The 2sσ level of AlN¹⁹⁺ at R = 0.6 bohr

An electron in ℝ³ has H = −½Δ − 13/r_A − 7/r_B in atomic units, with A and B fixed 0.6 apart. In ξ = (r_A+r_B)/0.6 and η = (r_B−r_A)/0.6, 2sσ has axial angular momentum m = 0, one node in ξ and no node in η. We enclose the 2sσ eigenvalue E.

Bounds are rounded outwards (lower ones down, upper ones up). Gaps and percentages come from the printed numbers, unless stated otherwise.

At R = 0 the level is the 2s state of charge 20, at −50. At large R, 2sσ becomes A's n = 2 parabolic state with n₁ = 1, n₂ = 0, at −169/8.

With E = −(50/9)p², 2r_Ar_B(H−E) splits into
X = −∂(ξ²−1)∂ + p²(ξ²−1) − 12ξ on ξ > 1 and Y = −∂(1−η²)∂ + p²(1−η²) − 3.6η on |η| < 1.
Let α be X's second eigenvalue, and β Y's lowest. Both grow with p, and they cancel at the p of 2sσ. So any p and λ with α ≥ λ ≥ −β prove E ≥ −(50/9)p², and the reverse inequalities prove the reverse.

For a lower bound take p = 2.31 and λ = −0.75, and put ν = 12/2p = 200/77 and x = 4.62(ξ−1). Expand in Laguerre functions, f = e^(−x/2) Σ cₖLₖ(x). X is the diagonal 9.24(k+1/2) − ν(ν−1) − 12, plus D†D with D = x d/dx + x/2 − 123/77. D†D is a sum of squares that link neighbouring k. Dropping the squares that reach k ≥ 3 can only lower X + 0.75. It leaves a diagonal tail ≥ 16.9 and this form, exact in the proof and rounded here:
−10.78c₀² − 1.539c₁² + 7.701c₂² + (1.597c₀ + c₁)² + (0.5974c₁ + 2c₂)².
Gaussian elimination, here and below on the exact form, gives the pivots −8.23 (c₀), 0.128 (c₁), 0.543 (c₂). Each negative one counts an eigenvalue under λ, and with one negative pivot, α ≥ −0.75.

On series Σ (2l+1)uₗPₗ(η) of Legendre polynomials, Y − 0.75 has the form Σ [(2l+1)(l²+l−4.35)uₗ² + 3.6(l+1)(uₗ−uₗ₊₁)² + 5.3361(l+1)(l+2)(uₗ−uₗ₊₂)²/(2l+3)]. Dropping the squares that reach l ≥ 6 leaves a tail ≥ 37.65 and this symmetric 6×6 band matrix:
l | diagonal | to l+1 | to l+2 | pivot
0 | 2.807 | −3.6 | −3.557 | 2.81
1 | 10.15 | −7.2 | −6.403 | 5.54
2 | 38.96 | −10.8 | −9.148 | 9.46
3 | 97.01 | −14.4 | −11.86 | 26.7
4 | 182.4 | −18 | – | 119
5 | 312.0 | – | – | 297
With no negative pivot, β ≥ 0.75 and E ≥ −(50/9)(2.31)² ≥ −29.65.

For an upper bound keep every square, but set the coefficients with k ≥ 3 or l ≥ 6 to zero, which can only raise α and β. At p = 2.3, λ = −0.8 and ν = 60/23, X + 0.8 gives
−10.80c₀² − 1.597c₁² + 7.603c₂² + (1.609c₀ + c₁)² + (0.6087c₁ + 2c₂)² + (−0.3913c₂)²,
with pivots −8.21 (c₀), 0.0892 (c₁), −4.86 (c₂), so α < −0.8. Y − 0.8 gives Σ [(2l+1)(l²+l−4.4)uₗ² + 3.6(l+1)(uₗ−uₗ₊₁)² + 5.29(l+1)(l+2)(uₗ−uₗ₊₂)²/(2l+3)], which is about −0.93 at (u₀, u₁, u₂, u₃, u₄, u₅) = (18, 10, 4, 1, 0, 0). So β < 0.8 and E < −29.38.

Keeping N Laguerre and L Legendre terms, and tuning p, gives these bounds on E. The spreads are the distances between the two bounds on α, and on β, at the true p.
N | L | α spread | β spread | lower | upper | gap/(−E) | time
0 | 0 | – | – | −48.4 | none | – | 6 ms
3 | 2 | 0.002 | 4 | −39.2 | −27.5 | 40% | 10 ms
3 | 4 | 0.002 | 0.3 | −30.23 | −29.48 | 2.5% | 8 ms
3 | 6 | 0.002 | 0.002 | −29.5372 | −29.5292 | 0.027% | 7 ms
4 | 8 | 4×10⁻⁵ | 2×10⁻⁶ | −29.530734 | −29.530636 | 0.00033% | 7 ms
5 | 8 | 2×10⁻⁶ | 2×10⁻⁶ | −29.5306753 | −29.5306655 | 3.3×10⁻⁵% | 8 ms
6 | 10 | 1×10⁻⁷ | 1×10⁻⁹ | −29.53066720 | −29.53066693 | 9.1×10⁻⁷% | 7 ms
The first row, with no squares, solves 6p + 6/p − 36/p² = 15.6. With long cuts but one whole group of squares omitted, the bound is −36.4 without p²(1−η²) (23% too low), −33.0 without D†D (12% too low) and −32.6 without 3.6(1−η) (10% too low).

Uncertified, the eigenfunctions of X and Y for 2sσ have ⟨ξ⟩ = 1.642, ⟨ξ²⟩ = 3.004, ⟨η⟩ = 0.768 and ⟨η²⟩ = 0.644. So ⟨1/r_A⟩ = (10/3)(1.642 + 0.768)/(3.004 − 0.644) = 3.40, ⟨1/r_B⟩ = (10/3)(1.642 − 0.768)/(3.004 − 0.644) = 1.23. Their unrounded values give ⟨−½Δ⟩ = 23.4 and, by the virial theorem, dE/dR = 10.

Changing B's charge at R = 0.6, cuts that reach a gap of 0.01% before rounding give:
Z_B | p | N | L | E
0 | 2.0 | 2 | 7 | [−21.126, −21.124]
1.75 | 2.0 | 3 | 7 | [−23.186, −23.183]
3.5 | 2.1 | 4 | 7 | [−25.271, −25.270]
5.25 | 2.2 | 4 | 7 | [−27.386, −27.384]
7 | 2.3 | 4 | 7 | [−29.531, −29.530]
8.75 | 2.4 | 3 | 7 | [−31.717, −31.713]
10.5 | 2.5 | 3 | 7 | [−33.960, −33.958]